From D towards DQG, one inequality at a time: HNCHCHO with C1–C2 at 3 Å, (6e, 6o)

The model geometry is planar Cs, with these bond lengths in Å: C1–N 1.26; C1–C2 1.49; C2–O 1.20; N–H1 1.02; C1–H2 1.09; C2–H3 1.11. Angles: N–C1–C2 126°, O–C2–C1 125°, H2–C1–C2 116°, H3–C2–C1 113°, H1–N–C1 115°. Dihedrals: N–C1–C2–O 180°, H1–N–C1–C2 0°. From there C1–C2 is set to 3 Å, the pieces moving rigidly. H is the Coulomb Hamiltonian of 6 electrons in the 6 natural orbitals of a ¹A′ CASSCF/cc-pVDZ solution, with 12 inner orbitals (12 a′) kept full. This finite model is defined by its integrals in double precision, and its lower bounds say nothing about the continuum.

Orbitals (Cs labels; main atomic weights):
1 (a″): π(C2–O); O 2p 65%, C2 2p 35%
2 (a″): π(C1–N); N 2p 57%, C1 2p 43%
3 (a′): σ(C1–C2); C1 2p 33%, C2 2p 29%, C 2s 19%
4 (a′): σ*(C1–C2); C1 2p 31%, C2 2p 27%, C2 2s 11%
5 (a″): π*(C1–N); C1 2p 56%, N 2p 43%
6 (a″): π*(C2–O); C2 2p 63%, O 2p 33%

The determinant Φ with occupations |222000⟩ lies at −206.5601 hartree. E is H's lowest singlet eigenvalue, in millihartree (mEh) from there, and −E will be called the correlation energy. Starting from the D lower bound, how much does each short violated inequality of type Q or G buy?

Energy bounds are rounded outwards (lower ones down, upper ones up). The gaps and percentages that follow come from the printed numbers.

⟨H⟩ is linear in the one- and two-electron density matrices (the moments), so its minimum under conditions that every state obeys is a lower bound, here certified in interval arithmetic. The minimizing moments are called the optimum. With annihilators a, occupations n = a†a and their total N, ⟨B†B⟩ ≥ 0 for any linear combination B of monomials aa (D), a†a† (Q) or a†a (G). The moments are spin-invariant, and obey the sum rules ⟨X(N − 6)⟩ = ⟨XS_z⟩ = 0 for X = 1 or a†a.

Full CI (95 ¹A′ functions) gives a state Ψ with the leading weights |222000⟩ 0.689, |220200⟩ 0.225, |202020⟩ 0.030, |022002⟩ 0.026, |200220⟩ 0.0099, |020202⟩ 0.0083 and occupations 1.924, 1.909, 1.503, 0.497, 0.091, 0.076. Ψ proves E ≤ −167.85 and is numerically exact, so a lower bound's gap to that is its own slack. D gives E ≥ −2537.0, a gap of 1411% of the correlation energy, and DQG gives E ≥ −171.66 (2.3%, in 0.06 s). Each step below finds a few monomials that expose a violation in the last optimum, imposes the condition on all their combinations (a small block of its matrix), and minimizes again. Progress is given as a share of the way from D to DQG. Moments are uncertified, and those of the D optimum include the occupations 2.843, 2.995, 0.000, 0.000, 0.007, 0.155.

Step 1. The optimum violates G on orbitals 1 [π(C2–O)] and 2 [π(C1–N)]. For B = a†₂↑a₁↓, B†B = n₁↓(1−n₂↑) = n₁↓ − n₁↓n₂↑ has the mean 0.043 in Ψ, but −2.814 in that optimum. Then E ≥ −2181.2, up by 355.8, and 15% of the way.

Step 2. The optimum violates Q on orbital 1 [π(C2–O)]. For B = a†₁↑a†₁↓, B†B = (1−n₁↑)(1−n₁↓) = 1 − n₁↑ − n₁↓ + n₁↑n₁↓ has the mean 0.036 in Ψ, but −1.774 in that optimum. Then E ≥ −1736.2, up by 445.0, and 34% of the way.

Step 3. The optimum violates Q on orbital 2 [π(C1–N)]. For B = a†₂↑a†₂↓, B†B = (1−n₂↑)(1−n₂↓) = 1 − n₂↑ − n₂↓ + n₂↑n₂↓ has the mean 0.042 in Ψ, but −1.147 in that optimum. Then E ≥ −1579.4, up by 156.8, and 40% of the way.

Step 4. The optimum violates G on orbitals 3 [σ(C1–C2)], 4 [σ*(C1–C2)] and 6 [π*(C2–O)]. Take B₁ = a†₄↑a₆↓ and B₂ = a†₃↑a₆↓.
rounded mean of | Ψ | after step 3
B₁†B₁ = (1−n₄↑)n₆↓ = n₆↓ − n₄↑n₆↓ | 0.028 | 0.029
B₂†B₂ = (1−n₃↑)n₆↓ = n₆↓ − n₃↑n₆↓ | 0.009 | −0.136
B₁†B₂ = −n₆↓a†₃↑a₄↑ | 0.000 | 0.891
The last column's −0.136 for B₂ is already impossible, and the cross term makes it worse. For B = B₁ − B₂, ⟨B†B⟩ = 0.029 − 0.136 − 2×0.891 = −1.889, against 0.037 in Ψ. Then E ≥ −1493.4, up by 86.0, and 44% of the way.

Step 5. The optimum violates Q on orbital 6 [π*(C2–O)]. For B = a†₆↑a†₆↓, B†B = (1−n₆↑)(1−n₆↓) = 1 − n₆↑ − n₆↓ + n₆↑n₆↓ has the mean 0.960 in Ψ, but −0.840 in that optimum. Then E ≥ −1475.1, up by 18.3, and 45% of the way.

Step 6. The optimum violates G on orbitals 1 [π(C2–O)], 3 [σ(C1–C2)] and 4 [σ*(C1–C2)]. Take B₁ = a†₄↑a₁↓ and B₂ = a†₃↑a₁↓.
rounded mean of | Ψ | after step 5
B₁†B₁ = n₁↓(1−n₄↑) = n₁↓ − n₁↓n₄↑ | 0.723 | 0.066
B₂†B₂ = n₁↓(1−n₃↑) = n₁↓ − n₁↓n₃↑ | 0.238 | −0.041
B₁†B₂ = −n₁↓a†₃↑a₄↑ | 0.000 | 0.591
The last column's −0.041 for B₂ is already impossible, and the cross term makes it worse. For B = B₁ − B₂, ⟨B†B⟩ = 0.066 − 0.041 − 2×0.591 = −1.157, against 0.961 in Ψ. Then E ≥ −1441.0, up by 34.1, and 46% of the way.

Step 7. The optimum violates G on orbitals 1 [π(C2–O)], 2 [π(C1–N)] and 6 [π*(C2–O)]. Take B₁ = a†₁↑a₂↓ and B₂ = a†₆↑a₂↓.
rounded mean of | Ψ | after step 6
B₁†B₁ = (1−n₁↑)n₂↓ = n₂↓ − n₁↑n₂↓ | 0.036 | −0.003
B₂†B₂ = n₂↓(1−n₆↑) = n₂↓ − n₂↓n₆↑ | 0.919 | −0.094
B₁†B₂ = −n₂↓a†₆↑a₁↑ | 0.000 | −0.628
The last column's −0.094 for B₂ is already impossible, and the cross term makes it worse. For B = B₁ + B₂, ⟨B†B⟩ = −0.003 − 0.094 − 2×0.628 = −1.353, against 0.955 in Ψ. Then E ≥ −1420.8, up by 20.2, and 47% of the way.

Step 8. The optimum violates G on orbitals 1 [π(C2–O)], 5 [π*(C1–N)] and 6 [π*(C2–O)]. Take B₁ = a†₁↑a₅↓ and B₂ = a†₆↑a₅↓.
rounded mean of | Ψ | after step 7
B₁†B₁ = (1−n₁↑)n₅↓ = n₅↓ − n₁↑n₅↓ | 0.002 | −0.102
B₂†B₂ = n₅↓(1−n₆↑) = n₅↓ − n₅↓n₆↑ | 0.043 | −0.170
B₁†B₂ = −n₅↓a†₆↑a₁↑ | 0.000 | −0.682
The last column's −0.170 for B₂ is already impossible, and the cross term makes it worse. For B = B₁ + B₂, ⟨B†B⟩ = −0.102 − 0.170 − 2×0.682 = −1.636, against 0.045 in Ψ. Then E ≥ −1386.7, up by 34.1, and 49% of the way.

Step 9. The optimum violates Q on orbitals 1 [π(C2–O)] and 2 [π(C1–N)]. Take B₁ = a†₂↑a†₂↓ and B₂ = a†₁↑a†₁↓.
rounded mean of | Ψ | after step 8
B₁†B₁ = (1−n₂↑)(1−n₂↓) = 1 − n₂↑ − n₂↓ + n₂↑n₂↓ | 0.042 | 0.000
B₂†B₂ = (1−n₁↑)(1−n₁↓) = 1 − n₁↑ − n₁↓ + n₁↑n₁↓ | 0.036 | 0.000
B₁†B₂ = a₂↓a₂↑a†₁↑a†₁↓ = a†₁↑a†₁↓a₂↓a₂↑ | 0.000 | −0.725
In the last column B₁ has a mean square of about zero, which by Cauchy–Schwarz leaves no room for such a cross term. For B = B₁ + B₂, ⟨B†B⟩ = 0.000 + 0.000 − 2×0.725 = −1.450, against 0.078 in Ψ. Then E ≥ −1372.4, up by 14.3, and 49% of the way.

Step 10. The optimum violates G on orbitals 1 [π(C2–O)], 3 [σ(C1–C2)] and 4 [σ*(C1–C2)]. Take B₁ = a†₁↑a₄↓ and B₂ = a†₁↑a₃↓.
rounded mean of | Ψ | after step 9
B₁†B₁ = (1−n₁↑)n₄↓ = n₄↓ − n₁↑n₄↓ | 0.009 | −0.018
B₂†B₂ = (1−n₁↑)n₃↓ = n₃↓ − n₁↑n₃↓ | 0.028 | −0.025
B₁†B₂ = (1 − n₁↑)a†₄↓a₃↓ | 0.000 | 0.438
The last column's −0.025 for B₂ is already impossible, and the cross term makes it worse. For B = B₁ − B₂, ⟨B†B⟩ = −0.018 − 0.025 − 2×0.438 = −0.919, against 0.037 in Ψ. Then E ≥ −1317.5, up by 54.9, and 52% of the way.

Some later steps, taken in the same way:
step | type | the block's lowest eigenvalue | E ≥ | of the way | gap over −E
15 | G | −0.32 | −1266.4 | 54% | 654%
20 | G | −0.31 | −1190.1 | 57% | 609%
30 | G | −0.19 | −1135.5 | 59% | 576%
40 | G | −0.20 | −995.9 | 65% | 493%

At step 10, withdrawing the block of step 1, 2, 3, 4, 5, 6, 7, 8, 9 or 10 would cost under 0.1, under 0.1, under 0.1, 80.7, under 0.1, 18.1, 59.4, 92.6, 2.2 or 54.9 mEh. After step 40, the whole matrices still have an eigenvalue of −0.28 in Q and −1.8 in G.